Delsarte–Yudin and Cohn–Woo three-point bounds for 28 axes on ℝP³ with the exponential repulsion exp(−6r)

N = 28 undirected axes in ℝ⁴ act as classical particles. Two at an angle θ have the distance r = sin θ. (As unit quaternions they are orientations of a rigid body, and θ is half the rotation angle.) The energy E sums exp(−6r) over all 378 pairs, and E₀ is its minimum.

Bounds are rounded outwards (lower ones down, upper ones up). The percentages that pairs and triples leave or close come from the printed bounds.

Write exp(−6r) as f(t), with t = cos²θ. The zonal polynomials of ℝP³ are P₁ = (4t − 1)/3, P₂ = (16t² − 12t + 1)/5, P₃ = (64t³ − 80t² + 24t − 1)/7, P₄ = (256t⁴ − 448t³ + 240t² − 40t + 1)/9, … By the addition theorem, each structure factor S_k = 1 + (1/14) Σ_pairs P_k(t) is a sum of squares. For h = Σ c_k P_k,
E = 392 c₀ − 14 h(1) + Σ_pairs (f − h) + 14 Σ_(k≥1) c_k S_k,
so E₀ ≥ 392 c₀ − 14 h(1) if h ≤ f and c₁, c₂, … ≥ 0.

Where should h touch f? The uniform moments are ⟨t^j⟩ = 1/4, 1/8, 5/64, 7/128, … If S₁ to S_m vanished, a particle's 27 partners would have Σ t^j = 28⟨t^j⟩ − 1 = 6, 5/2, 19/16, 17/32, … up to j = m. Rule m, the Gauss or Radau quadrature for these sums, puts w partners at each root t of a polynomial. As f's derivatives are nonnegative, its Hermite interpolant there is an h ≤ f. Each has c_k ≥ 0, and proves E₀ ≥ 14 Σ w f. The last column is the rule's own 1 + Σ w P_(m+1)(t), which no real configuration can make negative. All entries are calculated from the unrounded t and w.
m | polynomial | t (w) | f(t) | lower bound | S_(m+1)
1 | 9t − 2 | 2/9 (27) | 0.005034 | 1.902 | −3.7
2 | t(12t − 5) | 0 (12.6), 5/12 (14.4) | 0.002479, 0.01023 | 2.499 | −1.3
3 | 72t² − 39t + 2 | 0.057 (16.57), 0.484 (10.43) | 0.002952, 0.01345 | 2.6482 | 1.2
At m = 4, the rule has a root outside (0, 1). Rule 3 has S₅ = 3.1, S₆ = −1.2, S₇ = 1.5, S₈ = 1.2, S₉ = 1.5. Imposing S_k ≥ 0 up to k = 16 gives 2.6575.

For an explicit h of degree 3, round the nodes to 0.05, 0.05, 0.5, 0.5 (doubled where h is tangent). Calculated unrounded and shown to 6 decimals, f's divided differences are
order 0: 0.002885, 0.002885, 0.01437, 0.01437
order 1: 0.008881, 0.02552, 0.060965
order 2: 0.036976, 0.078766
order 3: 0.092867
h = 0.002885 + 0.008881(t − 0.05) + 0.036976(t − 0.05)² + 0.092867(t − 0.05)²(t − 0.5)
= 0.002418 + 0.010059t − 0.018744t² + 0.092867t³
= 0.009845 + 0.036179 P₁ + 0.030419 P₂ + 0.010157 P₃.
Here f − h = (t − 0.05)²(t − 0.5)² f⁽⁴⁾(ξ)/24 ≥ 0, h(1) = 0.0866 and E₀ ≥ 2.646.

Could real particles follow rule 3? Call its shells A, B. The polynomials ℓ_a = Σ ℓ_ak P_k that are 1 on shell a and 0 on the others are 0.5488 − 1.7566 P₁, 0.4512 + 1.7566 P₁. Sums of their products would be uniform averages, so a pair in shell c, at t, would carry 28 Σ ℓ_ak ℓ_bk P_k(t)/n_k − ℓ_a(1)δ_bc − ℓ_b(1)δ_ac triangles with the other sides a and b, where n_k = 1, 9 counts harmonics. The table uses the unrounded t and ℓ.
ab on c | Gram determinant (best signs) | count
AA on A | 0.855 | 8.383
AB on A | 0.481 | 7.191
BB on A | 0.206 | 3.235
AA on B | 0.481 | 11.432
AB on B | 0.206 | 5.142
BB on B | 0.221 | 4.284
The counts aren't all integers.

For three distinct particles x, y, z let u = x·y, v = x·z, p = y·z − uv and q = (1 − u²)(1 − v²). The zonal polynomials of the azimuths about x become Q₀ = 1, Q₁ = p, Q₂ = (3p² − q)/2, Q₃ = (5p³ − 3pq)/2, Q₄ = (35p⁴ − 30p²q + 3q²)/8, Q₅ = (63p⁵ − 70p³q + 15pq²)/8, … Averaged over triples, for i, j of the parity of k, M_k[i, j] = 26⟨u^i v^j Q_k⟩ + ⟨u^(i+j) (1 − u²)^k⟩ is positive semidefinite, by the same addition theorem, and the Gram determinant requires q ≥ p². A semidefinite program adds this up to total degree D, and interval arithmetic verifies its bound.
D | moments | nearest shells t (w) with w > 0.06, uncertified | lower bound | seconds
12 | 33 | 0 (5.1), 0.1 (12), 0.49 (9.9) | no gain | 0.5
16 | 63 | 0 (4.7), 0.08 (10.3), 0.17 (2.2), 0.49 (9.2), 0.54 (0.5) | 2.6600 | 0.6
20 | 107 | 6×10⁻⁵ (3.5), 0.04 (7.3), 0.15 (6.5), 0.37 (0.9), 0.5 (8.8) | 2.6680 | 6.1
24 | 168 | …, 0.03 (6.7), 0.12 (5.6), 0.21 (2.6), 0.48 (3.2), 0.51 (6) | 2.6690 | 20

The best of 1000 numerical descents has, numerically, 7 kinds of site, with t from 3×10⁻⁵ to 0.619. Its verified energy gives 2.6690 ≤ E₀ ≤ 2.6872. Pairs alone leave 1.1% of the upper bound. Triples close 0% of that at D = 12, 8.4% at D = 16, 35.4% at D = 20 and 38.7% at D = 24, leaving 0.68%.

At D = 20 the gain over pairs (uncertified) falls to 88% without M₀, 47% without M₁, 46% without M₂, 20% without M₃, 57% without M₄ and 62% without M₅. It stays above 95% without q ≥ p². These tests don't cover the other constraints. At D = 24, S₁ to S₇ are 0, 0.0023, 0.011, 1.5, 2.1, 0.31, 0.31 in the relaxed optimum (where 0 means under 10⁻⁴) and 0.00054, 0.0070, 0.015, 1.6, 1.8, 0.40, 0.61 in the trial. On the trial, the certificate's slack comes from M₆ (27%), M₄ (16%), M₃ (16%), M₅ (13%), penalized triangles (12%), M₂ (10%) and smaller terms (6%). No pair's slack can exceed the gap, so interval bounds on it show that a ground state has every r ≥ 0.23.